Two qubits, and one mode with anisotropic coupling

With Pauli matrices X, Y, Z and an untruncated oscillator a, in units of a's quantum,
H = 1.5(Z₁ + Z₂) + a†a + [(0.6(X₁ − X₂) − 0.3i(Y₁ − Y₂))a† + h.c.].
Bound the ground energy E from below, by sums of squares and by constraints on the ground state's moments.

Bounds are rounded outwards (lower ones down, upper ones up). Gaps and percentages come from the printed numbers.

H is real and commutes with Z₁Z₂(−1)^(a†a) and the relabelling (2 → 1, 1 → 2, a → −a). A Ritz state with up to 10 quanta gives E ≤ −3.08817368, which is S ≈ 0.0882 below the uncoupled level at −3.000. Dropping the square A†A with A = 0.6(X₁ − X₂) − 0.3i(Y₁ − Y₂) + a leaves −0.9 + 1.14(Z₁ + Z₂) + 0.72X₁X₂ + 0.18Y₁Y₂, so E ≥ −3.2431, a gap of 1.8 S.

Any other squares A†A may be dropped too, if what remains acts on the qubits alone. Letting A combine a, a† and qubit operators of the same symmetry gives −3.0925, closing 97% of that gap. Further terms in A, the best pair first, with the runners-up in brackets:
X₁X₂a and X₁X₂a†: −3.08881, 99.6% closed (in their place, the pair with Z₁Z₂a would reach about −3.08927 and that with Y₁Y₂a −3.08962).

Pruned and rounded, such a certificate is H = R + Σ Qᵢⱼvᵢ†vⱼ, with Q positive semidefinite and given by its lower triangle:
v = (X₁ − X₂, i(Y₁ − Y₂), a, a†),
Q = [0.423; −0.372, 0.337; 0.51, −0.397, 0.944; 0.09, −0.097, 0, 0.056].
Expanding reproduces H's terms with oscillators, here up to adjoints and relabelling:
X₁a: 0.51 + 0.09 = 0.6
iY₁a: 0.397 − 0.097 = 0.3
a†a: 0.944 + 0.056 = 1
What remains is R = −1.576 + 0.756(Z₁ + Z₂) + 0.846X₁X₂ + 0.674Y₁Y₂, whose lowest eigenvalue gives E ≥ −3.098. This short version closes 94% of the first gap.

Allowing every A that is linear in the oscillator is the same as minimizing ⟨H⟩ over moments of degree 2 with all ⟨A†A⟩ ≥ 0, and gives −3.0881801. An eigenstate also has ⟨[H, O]⟩ = 0.
A ground state has ⟨O†[H, O]⟩ ≥ 0 as well, since O cannot lower its energy. One case limits the fourth moment:
O = a²: ⟨1.2(X₁a†²a − X₂a†²a) − 0.6i(Y₁a†²a − Y₂a†²a) + 2a†²a²⟩ ≤ 0.

In the table O runs over the products whose commutator fits the degree, and ⟨Oᵢ†[H, Oⱼ]⟩ is a positive matrix. A row keeps the bound from a subset of its constraints if that came out higher.
constraints | moments | lower bound | gap/S | time
degree 2: squares | 19 | −3.0881801 | 7.3e-5 | 20 ms
and [H, O] | 19 | −3.0881798 | 6.9e-5 | 20 ms
and O†[H, O] | 19 | −3.0881798* | 6.9e-5 | 40 ms
degree 4: squares alone | 44 | −3.0881801 | 7.3e-5 | 20 ms
and O†[H, O] for O = a² | 44 | −3.08817405 | 4.2e-6 | 30 ms
and [H, O] | 44 | −3.08817386 | 2.0e-6 | 40 ms
and O†[H, O] | 44 | −3.08817386* | 2.0e-6 | 0.1 s
*Proved, but the solver was too inaccurate to tell whether these constraints give more.
Squares of degree 4 alone gain nothing, as their quartic terms cannot cancel. The solver's residuals are bounded with the ground state's ‖aᵏψ‖ ≤ 1.8ᵏ, which follows from taking those powers for O. Maximizing ⟨H⟩ under the last row's constraints gives E ≤ −3.0881727 with no trial state.

With ⟨H⟩ held below the Ritz bound, the sixth row encloses these moments of the equal mixture of ground states:
moment | first row's optimum (uncertified) | proved
⟨Z₁⟩ | −0.953 | [−0.9531, −0.9530]
⟨X₁a⟩ | −0.199 | [−0.1990, −0.1988]
⟨iY₁a⟩ | 0.105 | [0.1049, 0.1050]
⟨a²⟩ | 0.302 | [0.3016, 0.3017]
⟨a†a⟩ | 0.122 | [0.1224, 0.1226]